The order of the low levels of BHeH⁶⁺ (line with spacings R and 3R/2, R = 1 bohr)

Two electrons move in the continuum around fixed nuclei: He, H and B lie on a line in that order, with spacings R and 3R/2, where R = 1. In atomic units Ĥ = h₁ + h₂ + 1/r₁₂, with h = −∇²/2 − 2/r_He − 1/r_H − 5/r_B. Energies omit the nuclear repulsion, 2/1 + 5/1.5 + 10/2.5 ≈ 9.333. The point group is C∞v, of whose rotations about the z axis only multiples of 45° are used to sort the states. Levels are numbered 1¹Σ⁺, 2¹Σ⁺, … in each sector. How much of their order can be proved?

Bounds are rounded outwards (lower ones down, upper ones up). Gaps come from the printed numbers.

The states of h below −2.07 are counted by the eigenvalues above 1 of its Birman–Schwinger kernel. Expanding that in 1518 Sturmians, with a bound on the rest, shows that eigenvalue number 19 is at most 0.95, so there are only 18: 8×σ + 4×π + δ. Gaussian orbitals |i⟩ approximate those, and 7×σ + 3×π + δ more allow for correlation. Bounds on their residuals prove h ≥ Σ eᵢ|i⟩⟨i| − 2.07(1 − P), where P projects on all 33. These are the main ones used below, with their radius about the centre of charge, their mean inverse distance from each kind of centre (which shows where they sit) and their e:

orbital | √⟨r²⟩ | ⟨1/r_He⟩ | ⟨1/r_H⟩ | ⟨1/r_B⟩ | e
1σ | 0.878 | 0.40 | 0.67 | 5.00 | −13.971
2σ | 1.18 | 1.13 | 1.46 | 0.81 | −5.601
3σ | 1.48 | 1.50 | 0.95 | 0.86 | −4.702
1π | 1.26 | 0.41 | 0.65 | 1.26 | −4.541
4σ | 1.7 | 0.33 | 0.48 | 1.30 | −4.244
2π | 1.7 | 0.67 | 0.78 | 0.61 | −3.123
5σ | 1.7 | 0.92 | 1.15 | 0.76 | −3.049
6σ | 2.1 | 0.61 | 0.61 | 0.61 | −2.678

Without repulsion a configuration has its bare energy, the sum of its e. A state with an electron outside P is only known to lie above −13.971 − 2.07 = −16.041, a ceiling on every bound from these orbitals. Bazley's projection restores part of the repulsion: by Cauchy–Schwarz, 1/r₁₂ is at least the operator that is (Q r₁₂ Q)⁻¹ on a set Q of configurations and 0 elsewhere, so that replacement lowers every level. Here Q holds all 1089 products, and the true Ĥ in the same space gives upper bounds (32 s). Each gap is relative to the level's distance below the one-electron ion at −13.969.

level | leading configuration (uncertified) | its bare energy | lower | upper | gap
1¹Σ⁺ | (1σ)² 98% | −13.971 − 13.971 = −27.942 | −25.188 | −24.961 | 2.1%
1³Σ⁺ | 1σ 2σ 92% | −13.971 − 5.601 = −19.572 | −18.927 | −18.921 | 0.12%
2¹Σ⁺ | 1σ 2σ 89% | −13.971 − 5.601 = −19.572 | −18.908 | −18.898 | 0.20%
2³Σ⁺ | 1σ 3σ 89% | −13.971 − 4.702 = −18.673 | −17.919 | −17.909 | 0.25%
3¹Σ⁺ | 1σ 3σ 85% | −13.971 − 4.702 = −18.673 | −17.837 | −17.807 | 0.78%
1³Π | 1σ 1π 95% | −13.971 − 4.541 = −18.512 | −17.466 | −17.452 | 0.40%
1¹Π | 1σ 1π 92% | −13.971 − 4.541 = −18.512 | −17.386 | −17.356 | 0.89%
3³Σ⁺ | 1σ 4σ 96% | −13.971 − 4.244 = −18.215 | −17.231 | −17.219 | 0.37%
4¹Σ⁺ | 1σ 4σ 93% | −13.971 − 4.244 = −18.215 | −17.113 | −17.076 | 1.2%
2³Π | 1σ 2π 94% | −13.971 − 3.123 = −17.094 | −16.532 | −16.510 | 0.87%
2¹Π | 1σ 2π 90% | −13.971 − 3.123 = −17.094 | −16.510 | −16.481 | 1.2%
4³Σ⁺ | 1σ 5σ 82% | −13.971 − 3.049 = −17.020 | −16.366 | −16.337 | 1.2%
5¹Σ⁺ | 1σ 5σ 71% | −13.971 − 3.049 = −17.020 | −16.343 | −16.310 | 1.4%
5³Σ⁺ | 1σ 6σ 81% | −13.971 − 2.678 = −16.649 | −16.122 | −16.092 | 1.4%

The same calculation puts every other level at −16.068 or above, so exactly 5·1 + 2·2 + 5·3 + 2·6 = 36 states lie lower, counting each level's spin and spatial degeneracy. The proved order is 1¹Σ⁺ < 1³Σ⁺ < 2¹Σ⁺ < 2³Σ⁺ < 3¹Σ⁺ < 1³Π < 1¹Π < 3³Σ⁺ < 4¹Σ⁺ < {2³Π, 2¹Π} < {4³Σ⁺, 5¹Σ⁺} < 5³Σ⁺, with overlapping enclosures in braces.

Separate Temple–Lehmann bounds with correlated Gaussians narrow 1¹Σ⁺ to [−24.9706401, −24.9706260], 1³Σ⁺ to [−18.922195, −18.921818], 2¹Σ⁺ to [−18.9014, −18.8992], 3¹Σ⁺ to [−17.8145, −17.8099], 1³Π to [−17.455092, −17.454239] and 4¹Σ⁺ to [−17.0850, −17.0799].

Where one configuration makes up at least half of both a triplet and a singlet of the same symmetry, the best of these enclosures test Hund's rule. The means are those of the pure configuration in each spin:

configuration | levels | ⟨r₁₂⟩ | ⟨1/r₁₂⟩ | singlet − triplet | lower level
1σ 2σ | 1³Σ⁺, 2¹Σ⁺ | 1.67, 1.65 | 0.734, 0.804 | [0.020418, 0.022995] | triplet
1σ 3σ | 2³Σ⁺, 3¹Σ⁺ | 1.86, 1.84 | 0.747, 0.860 | [0.0945, 0.1091] | triplet
1σ 1π | 1³Π, 1¹Π | 1.07, 1.01 | 1.13, 1.31 | [0.068239, 0.099092] | triplet
1σ 4σ | 3³Σ⁺, 4¹Σ⁺ | 1.15, 1.11 | 1.04, 1.25 | [0.1340, 0.1511] | triplet
1σ 2π | 2³Π, 2¹Π | 2.04, 2.04 | 0.593, 0.620 | [0.000, 0.051] | undecided
1σ 5σ | 4³Σ⁺, 5¹Σ⁺ | 1.91, 1.89 | 0.703, 0.762 | [−0.006, 0.056] | undecided